Stark shift of dimethyl selenide at 120 kV/cm

Treat dimethyl selenide (SMILES C[Se]C) as a rigid rotor with principal axes a, b and c, ignoring nuclear spin. Its calculated dipole (B3LYP/def2-SVPD) is 1.49 D along the b axis. With no angular momentum about the field, a state is a function of the field's direction n = (x, y, z) in the frame (a, b, c). In GHz, with its rounded rotational constants, a coupling of 0.5034 per D·kV/cm and L = −i n×∇ on the unit sphere,

H = 11.3 L_x² + 6.71 L_y² + 4.45 L_z² − 90y.

Bound its lowest eigenvalue E, and how well 120 kV/cm orients the dipole. All claims are about this model, not about experiment.

Bounds, including derived ones and any figure marked "at least", are rounded outwards (lower ones down, upper ones up). Gaps and percentages come from the printed bounds.

The field term alone gives E ≥ −90. To use the kinetic energy, take Barta's bound E ≥ min Hψ/ψ with ψ = exp(k·n). The linear part of this local energy is (15.75k_y − 90)y, when k_x = k_z = 0, and the rest is −11.3(n×k)_x² − 6.71(n×k)_y² − 4.45(n×k)_z². Cancelling the linear part, with k ≈ (0, 5.71, 0), proves E ≥ −369, worse than before. The better choice k = (0, 1.8, 0) has

Hψ/ψ ≈ −61.65y − 14.418x² − 36.612z².

Add 36.62(x² + y² + z² − 1), which is zero, and complete the squares:

22.2x² + 36.62(y − 0.8418)² + 0.008z² − 62.567.

Done in exact fractions, this gives E ≥ −62.57.

From above, k = (0, 2.4, 0) has |⟨n⟩| = coth 2|k| − 1/(2|k|) = 0.791802, with |k| = 2.40000, and energy (0.791802/2.40000)(7.875·2.4² − 90·2.4). Hence E ≤ −56.29.

For a convergent ladder, keep the spherical harmonics up to J, and within the rest replace the field term by its minimum, −90. That lowers H and leaves only shell J + 1 coupled; higher shells lie above 4.45(J + 2)(J + 3) − 90. At J = 0 the coupled levels solve E = −90²/[3(−74.25 − E)], the rest of shell 1 lies at −78.84 and −71.99, and the bound is the least of all these.

J | lower | Ritz (upper) | gap/|E| | time
0 | −101 | 0 | 178% | 6 ms
1 | −82 | −44 | 67% | 4 ms
2 | −61.8 | −54.8 | 12% | 6 ms
3 | −57.03 | −56.61 | 0.74% | 7 ms
4 | −56.806 | −56.788 | 0.032% | 8 ms
5 | −56.79842 | −56.79792 | 0.00088% | 8 ms
6 | −56.798261 | −56.798250 | 1.9×10⁻⁵% | 10 ms
7 | −56.798258 | −56.798257 | 1.8×10⁻⁶% | 20 ms

So the exponentials miss E by 10% from below and 0.89% from above, and the ladder passes them at J = 2 and J = 3. Second-order perturbation theory, −(90²/15.75)/3 = −171, is too low by at least 110. Harmonic libration about the field, with quanta 28.30 and 45.10, gives half their sum less 90, or −53.3, too high by at least 3.4.

E is concave in the field, and its slope against the relative field is −90⟨cos⟩, for the angle between dipole and field. At 118.8 and 121.2 kV/cm it is at least −56.08355 and −57.51391, against at most −56.79825 midway. So (−56.08355 + 56.79825)/0.01 ≤ 90⟨cos⟩ ≤ (−56.79825 + 57.51391)/0.01, and for dimethyl selenide ⟨cos⟩ lies in [0.7941, 0.7952]. The next eigenvalue of this H, 11.16 above E without a field, lies in [−27.78258, −27.78257] by the last row's matrices, which is 29.0156 to 29.0157 above it.

Gaps and ratios use the printed bounds unless stated. Intermediate decimals and uncertified values are each rounded from full precision. The comparisons with E use the table's best bounds, which are tighter than the worked exponentials'.